Proving the ground-state spin of a complete bipartite graph of 2 and 6 sites as a site energy varies

The eight sites have one orbital each, and the 12 bonds are 2–3, 1–3, 1–4, 1–5, 1–6, 1–7, 1–8, 2–4, 2–5, 2–6, 2–7 and 2–8. The Hamiltonian is H = −t Σ hᵢⱼ + U Σ nᵢ↑nᵢ↓, where hᵢⱼ = Σσ (c†ᵢσ cⱼσ + h.c.) hops along a bond. Here t = 1 and U = 4, so energies are in units of t.

Let H(λ) be this Hamiltonian with the energy of sites 4, 5, 6 and 7 lowered by λ. E(S) is the finite model's lowest energy with seven electrons and total spin S. Which spin is lowest at each point of 2 ≤ λ ≤ 5?

Lower bounds are rounded down, intervals where the spin is proved are rounded inwards, and those that contain a crossing outwards. Percentages come from the printed intervals.

Values on a grid prove nothing in between, but each E is a minimum of functions linear in λ, and so is concave. It therefore lies above the chord through any two lower bounds, between their points, and below the straight line ⟨H(λ)⟩ of any one trial state, whose slope is that state's occupation of the shifted sites, with a minus sign. The lower bounds below come from verified Cholesky factorizations (the numbers of multiplets are 2352 for S = 1/2 and 216 for S = 5/2; 16 s in all), and the lines from the lowest state at each point, rounded upwards.

λ | E(1/2) ≥ | line above E(1/2) | E(5/2) ≥ | line above E(5/2) | other spins ≥
2 | −12.7005 | −4.0561 − 4.3221λ | −13.1595 | −4.904 − 4.1276λ | −12.9167
3 | −17.1378 | −3.4602 − 4.5591λ | −17.3438 | −4.6194 − 4.2414λ | −17.2261
3.5 | −19.4502 | −1.7385 − 5.0604λ | −19.4790 | −4.4313 − 4.2993λ | −19.4707
3.6 | −19.9574 | −1.6602 − 5.0825λ | −19.9095 | −4.39 − 4.3109λ | −19.9285
3.8 | −21.0550 | 0.5103 − 5.675λ | −20.7740 | −4.3039 − 4.3342λ | −20.9649
5 | −28.0684 | 1.9619 − 6.006λ | −26.0581 | −3.7014 − 4.4713λ | −27.3170

The lines above E(1/2) from λ = 3.8 and 5 meet at λ ≈ 4.3855, at a height of −24.3774. The nearest rival chord, under the other spins, is at −24.0642 there and clears both ends too, so S = 1/2 on that whole interval. Between λ = 3.5 and 3.6, the chord under the other spins minus the line −4.4313 − 4.2993λ above E(5/2) goes from 0.00815 to −0.01972, which gives S = 5/2 from 3.5 up to 3.529. Between λ = 3.6 and 3.5, the chord under the other spins minus the line −1.6602 − 5.0825λ above E(1/2) goes from 0.0287 to −0.02175, which gives S = 1/2 from 3.6 down to 3.544. The points were chosen one at a time, each near the middle of a long stretch that was still open. Using every interval's chords and the lines from its two ends, they decide this much:

point added | proved | share of the range left open
2 and 5 | S = 5/2 on (2, 2.36); S = 1/2 on (4.38, 5) | 67%
3 | S = 5/2 on (2, 3.14); S = 1/2 on (4.22, 5) | 36%
3.5 | S = 5/2 on (2, 3.5); S = 1/2 on (4.04, 5) | 18%
3.8 | S = 5/2 on (2, 3.51); S = 1/2 on (3.68, 5) | 5.7%
3.6 | S = 5/2 on (2, 3.529); S = 1/2 on (3.544, 5) | 0.50%

The sextet and the doublet cross somewhere in 3.529 ≤ λ ≤ 3.544. At λ = 3.5 their lines' slopes are −4.2993 and −5.0604, so raising λ favours the doublet.